A polyomino of 13 squares in the magnetic field B = 1.5

· · · ■ ·
■ ■ ■ ■ ■
■ ■ ■ · ·
■ ■ ■ · ·
· ■ · · ·

These unit squares have the origin at the picture's lower left corner. Bound the lowest eigenvalue λ₁ of the continuum (−i∇ − A)², with curl A = B and hard walls.

Bounds, including that on |A|, are rounded outwards (lower ones down, upper ones up). Percentages come from the printed bounds.

The flux is 1.5×13/2π = 3.10 quanta. Take A = B(0.1x − 0.5y + 1.2, 0.5x − 0.1y − 0.8).

hull corner | A/B | squared
(0, 4) | (−0.8, −1.2) | 2.08
(0, 1) | (0.7, −0.9) | 1.3
(1, 0) | (1.3, −0.3) | 1.78
(2, 0) | (1.4, 0.2) | 2
(5, 3) | (0.2, 1.4) | 2
(5, 4) | (−0.3, 1.3) | 1.78
(4, 5) | (−0.9, 0.7) | 1.3
(3, 5) | (−1, 0.2) | 1.04

So |A| ≤ 1.45B, and by the triangle inequality no √λₙ moves faster than 1.45 per unit of B. If the bound so carried for level n exceeds Ritz value n − 1, Lehmann–Goerisch restores tight lower bounds below n. Each step thus spends at least one level. At B = 0, where Lehmann–Goerisch starts the chain from Liu's bound on a higher level, 2.0895 ≤ λ₁ ≤ 2.0897. Each row carries one bound to the next field, checks it against the Ritz value below it, and encloses λ₁ there.

at the old B | new B | carried bound | Ritz | λ₁
λ₂₄ ≥ 31.01 | 0.07 | (√31.01 − 0.1015)² ≥ 29.88 | λ₂₃ ≤ 29.53 | 2.090 to 2.091
λ₂₃ ≥ 29.27 | 0.1 | (√29.27 − 0.0435)² ≥ 28.80 | λ₂₂ ≤ 28.35 | 2.091 to 2.092
λ₂₁ ≥ 27.79 | 0.11 | (√27.79 − 0.0145)² ≥ 27.63 | λ₂₀ ≤ 27.36 | 2.091 to 2.092
λ₂₀ ≥ 27.10 | 0.19 | (√27.10 − 0.116)² ≥ 25.90 | λ₁₉ ≤ 25.65 | 2.094 to 2.096
λ₁₉ ≥ 25.45 | 0.26 | (√25.45 − 0.1015)² ≥ 24.43 | λ₁₈ ≤ 24.21 | 2.099 to 2.100
λ₁₈ ≥ 24.05 | 0.39 | (√24.05 − 0.1885)² ≥ 22.23 | λ₁₇ ≤ 22.02 | 2.112 to 2.113
λ₁₇ ≥ 21.88 | 0.43 | (√21.88 − 0.058)² ≥ 21.34 | λ₁₆ ≤ 21.17 | 2.117 to 2.118
λ₁₆ ≥ 21.09 | 0.56 | (√21.09 − 0.1885)² ≥ 19.39 | λ₁₅ ≤ 19.21 | 2.136 to 2.137
λ₁₃ ≥ 18.72 | 0.7 | (√18.72 − 0.203)² ≥ 17.00 | λ₁₂ ≤ 16.94 | 2.162 to 2.164
λ₁₂ ≥ 16.77 | 0.83 | (√16.77 − 0.1885)² ≥ 15.26 | λ₁₁ ≤ 15.15 | 2.192 to 2.193
λ₁₁ ≥ 15.09 | 0.85 | (√15.09 − 0.029)² ≥ 14.86 | λ₁₀ ≤ 14.76 | 2.197 to 2.198
λ₁₀ ≥ 14.68 | 0.91 | (√14.68 − 0.087)² ≥ 14.02 | λ₉ ≤ 13.91 | 2.213 to 2.214
λ₉ ≥ 13.78 | 1.07 | (√13.78 − 0.232)² ≥ 12.11 | λ₈ ≤ 12.06 | 2.259 to 2.260
λ₈ ≥ 11.93 | 1.12 | (√11.93 − 0.0725)² ≥ 11.43 | λ₇ ≤ 11.34 | 2.275 to 2.277
λ₇ ≥ 11.29 | 1.21 | (√11.29 − 0.1305)² ≥ 10.43 | λ₆ ≤ 10.26 | 2.306 to 2.307
λ₆ ≥ 10.18 | 1.4 | (√10.18 − 0.2755)² ≥ 8.497 | λ₅ ≤ 8.260 | 2.378 to 2.379
λ₅ ≥ 8.199 | 1.5 | (√8.199 − 0.145)² ≥ 7.389 | λ₄ ≤ 7.298 | 2.42027 to 2.42042

After 17 steps with 2051 quintic functions (15 s), 2.42027 ≤ λ₁ ≤ 2.42042, a width of 0.045% of the magnetic shift, which is about 2.42042 − 2.0895 = 0.33092. Also 4.249 ≤ λ₂ ≤ 4.251 and 6.585 ≤ λ₃ ≤ 6.593. The Landau bound λ₁ ≥ B reaches 62% of λ₁, and the diamagnetic bound, which is the field-free 2.0895, reaches 86%. Uncertified, the field-free state has the position covariance C ≈ [0.297, 0.009; 0.009, 0.329], so its shift B² det C/tr C ≈ 0.351 in the best linear gauge is 1.06 times the true one.